Ground state of 5 logarithmic charges on the interval (−1, 2) beside 3 fixed charges

5 classical unit charges move on the interval (−1, 2), with the pair energy −ln|x − x′|. Each also has the energy U(x) = −(3/2) ln|x + 1| − (1/2) ln|x| − (1/2) ln|x − 2|, from a charge 3/2 fixed at −1, a charge 1/2 fixed at 0 and a charge 1/2 fixed at 2. Find the lowest energy E₀, and how many charges lie on each side of 0.

Bounds, including the cost of any other n, are rounded outwards (lower ones down, upper ones up). Gaps come from the printed bounds.

With the order fixed, and the number n of charges left of 0, every term is convex, so the energy lies above its tangent plane and a stationary point is that sector's minimum. Following Stieltjes, let y = Π(x − x_i). The force on x_i from the other mobile charges is y″/(2y′), and must equal U′ = −(3/2)/(x + 1) − (1/2)/x − (1/2)/(x − 2). So (x³ − x² − 2x)y″ + (5x² − 6x − 2)y′ vanishes at all 5 zeros of y, and is a multiple of y. The leading power fixes the factor as 45x + λ, with λ still free.

Moving 45xy to the left leaves a tridiagonal eigenvalue problem for λ:
1 ↦ −45x
x ↦ −40x² − 6x − 2
x² ↦ −33x³ − 14x² − 8x
x³ ↦ −24x⁴ − 24x³ − 18x²
x⁴ ↦ −13x⁵ − 36x⁴ − 32x³
x⁵ ↦ −50x⁵ − 50x⁴
The leading minors of λ minus this matrix, by the three-term recursion, are
λ
λ² + 6λ − 90
λ³ + 20λ² − 326λ − 1260
λ⁴ + 44λ³ − 440λ² − 12648λ + 23220
λ⁵ + 80λ⁴ + 376λ³ − 43848λ² − 181740λ + 1803600
λ⁶ + 130λ⁵ + 3726λ⁴ − 53648λ³ − 2088140λ² + 937800λ + 75087000

The last has 6 real roots. Each gives a y with a different n, as isolating its zeros in interval arithmetic shows, so every sector is covered. Σx and E use the unrounded zeros.
λ | Σx | zeros | n | E, at least
−77.424 | −2.11 | −0.855, −0.642, −0.398, −0.179, −0.036 | 5 | 16.7217
−48.35 | 0.127 | −0.814, −0.548, −0.265, −0.056, 1.81 | 4 | 6.5627
−24.537 | 1.959 | −0.757, −0.419, −0.102, 1.361, 1.876 | 3 | 0.5507
−6.539 | 3.343 | −0.68, −0.241, 0.859, 1.503, 1.902 | 2 | −2.2120
5.994 | 4.307 | −0.581, 0.388, 1.018, 1.567, 1.914 | 1 | −2.604376
20.857 | 5.451 | 0.148, 0.606, 1.148, 1.624, 1.925 | 0 | −0.8349
Each sector attains its E, so −2.604376 ≤ E₀ ≤ −2.604375, with n = 1. Any other n costs at least 0.39 more. For n = 1, y ≈ x⁵ − 4.307x⁴ + 5.453x³ − 0.7797x² − 2.064x + 0.6888.

Cluster bounds, for comparison. Averaging over all subsets of m charges, E is 20/(m(m − 1)) times the mean energy of a subset in the weaker field tU, with t = (m − 1)/4. The same equation gives a subset's minimum. The last column is the gap per pair, relative to the unit coupling.
m | t | best positions | minimum | factor | lower bound | gap
2 | 1/4 | −0.493, 1.804 | −0.85936 | 10 | −8.594 | 60%
3 | 1/2 | −0.544, 0.946, 1.868 | −1.62910 | 10/3 | −5.431 | 28%
4 | 3/4 | −0.568, 0.568, 1.373, 1.897 | −2.24039 | 5/3 | −3.734 | 11%